Casimir bounds for spins 1/2 and 3/2 on a 12-site fragment of the honeycomb lattice

Sites 1, 5, 8, 12 have spin s = 3/2; sites 2, 3, 4, 6, 7, 9, 10, 11 have spin s = 1/2. H = Σ J Sᵢ·Sⱼ over 11 bonds:
J = 2 on 1–3, 4–5, 5–8, 8–9, 10–12
J = 1 on 5–6, 7–8
J = −1 on 2–3, 2–4, 9–11, 10–11
Bound E₀, the lowest of its 65,536 energies, by splitting H into solvable pieces.

Bounds are rounded outwards (lower ones down, upper ones up). Gaps, the slack and its shares come from the printed numbers.

If H is a sum of pieces, E₀ is at least the sum of their lowest eigenvalues. S(A) sums the spins on the sites A, so S(A)² = Σ s(s+1) + 2Σ Sᵢ·Sⱼ. Two such spins of sizes a and b, coupled to c (written a ⊗ b → c), have S(A)·S(B) = [c(c+1) − a(a+1) − b(b+1)]/2. Images are under (1 12)(2 11)(3 10)(4 9)(5 8)(6 7).

Minimizing each bond, E₀ ≥ −4×2×(1/2)×(3/2 + 1) − 4×(1/2)×(1/2) − 2×(1/2)×(3/2 + 1) − 2×(3/2)×(3/2 + 1) = −21. That would need S₅·S(4,6,8) = −2×1.25 − 3.75 = −6.25, below its minimum −5.25.

A star is a site with some of its neighbours. A linear program shares the couplings among stars:
  S₅·S(4,6,8) ≥ −(3/2)×(5/2 + 1) = −5.25; likewise S₈·S(5,7,9)
  2 S₁·S₃ ≥ −2×(1/2)×(3/2 + 1) = −2.5; likewise S₁₀·S₁₂
  −S₂·S₃ ≥ −(1/2)×(1/2) = −0.25; likewise S₁₀·S₁₁
  −S₂·S₄ ≥ −(1/2)×(1/2) = −0.25; likewise S₉·S₁₁
  S₄·S₅ ≥ −(1/2)×(3/2 + 1) = −1.25; likewise S₈·S₉
Pairs in several pieces get their full J: 2×1 = 2 on 4–5, 5–8 (and pairs equivalent by symmetry). So E₀ ≥ −2×5.25 − 2×2.5 − 2×0.25 − 2×0.25 − 2×1.25 = −19.

Any state's mean energy bounds E₀ from above. A collinear state with 2, 3, 4, 6, 8, 12 down satisfies every bond and gives −4.5 − 4×1.5 − 2×0.75 − 4×0.25 = −13. In a coupled state Sᵢ acts as gᵢS(A) (projection theorem), with g = 1 at first. Joining A to B adds the energy K times the product S(A)·S(B), where K = Σ J gᵢgⱼ over the bonds between them:
  Align S(2,3) to 1: g = 1/2, inner bonds −1×0.25 = −0.25.
  Align S(4,6,8) to 5/2: g = 1/5 for s = 1/2 and 3/5 for s = 3/2.
  Align S(5,7,9) to 5/2: g = 1/5 for s = 1/2 and 3/5 for s = 3/2.
  Align S(10,11) to 1: g = 1/2, inner bonds −1×0.25 = −0.25.
  S(4,6,8) with S(5,7,9), 5/2 ⊗ 5/2 → 0: product (0 − 8.75 − 8.75)/2 = −8.75, K = 2×2×(1/5)×(3/5) + 2×1×(1/5)×(3/5) + 2×(3/5)×(3/5) = 1.44, energy −12.6.
  S₁ with S(2,3), 3/2 ⊗ 1 → 1/2: product (0.75 − 3.75 − 2)/2 = −2.5, K = 2×(1/2) = 1, energy −2.5; g scales by (3.75 − 2.5)/0.75 = 5/3 and −2/3.
  S(1,2,3) with S₁₂, 1/2 ⊗ 3/2 → 1: product (2 − 0.75 − 3.75)/2 = −1.25, K = 0, energy 0; g scales by (0.75 − 1.25)/2 = −1/4 and 5/4.
  S(1,2,3,12) with S(10,11), 1 ⊗ 1 → 0: product (0 − 2 − 2)/2 = −2, K = 2×(1/2)×(5/4) = 1.25, energy −2.5.
So E₀ ≤ −2×0.25 − 12.6 − 2×2.5 = −18.1, with S = 0.

method | certified E₀ | relative gap to −18.390
11 bonds | ≥ −21.000 | 14%
+ 14 stars | ≥ −19.000 | 3.3%
+ mixtures of S(A)², S(B)², S(A)·S(B) on pairs, ≤ 6 connected sites, stars or bicliques (0.1 s) | ≥ −19.000 | 3.3%
SDP, ⟨O†O⟩ ≥ 0 for O linear in the spins (36 moments, <0.1 s) | ≥ −27.271 | 48%
SDP, O quadratic (915 moments, 0.7 s) | ≥ −18.417 | 0.15%
collinear | ≤ −13.000 | 29%
coupled | ≤ −18.100 | 1.6%
matrix-product state (30 multiplets kept, S = 0, 0.5 s) | ≤ −18.390 | 0

Uncertified ⟨Sᵢ·Sⱼ⟩, averaged over images, in the matrix-product state (coupled state in brackets): −1.25 (−1.25) on 1–3, 0.24 (0.25) on 2–3, 0.13 (0.00) on 2–4, −1.14 (−1.05) on 4–5, −1.03 (−1.05) on 5–6, −3.01 (−3.15) on 5–8. The last split's slack, −18.39 + 19 = 0.61, divides among its pieces by how far their means in that state (from unrounded correlations) exceed their minima:
piece | mean | minimum | share with images
−S₂·S₄ | −0.13 | −0.25 | 39%
S₄·S₅ | −1.144 | −1.25 | 35%
S₅·S(4,6,8) | −5.181 | −5.25 | 23%
−S₂·S₃ | −0.2406 | −0.25 | 3%
2 S₁·S₃ | −2.4990 | −2.5 | <0.5%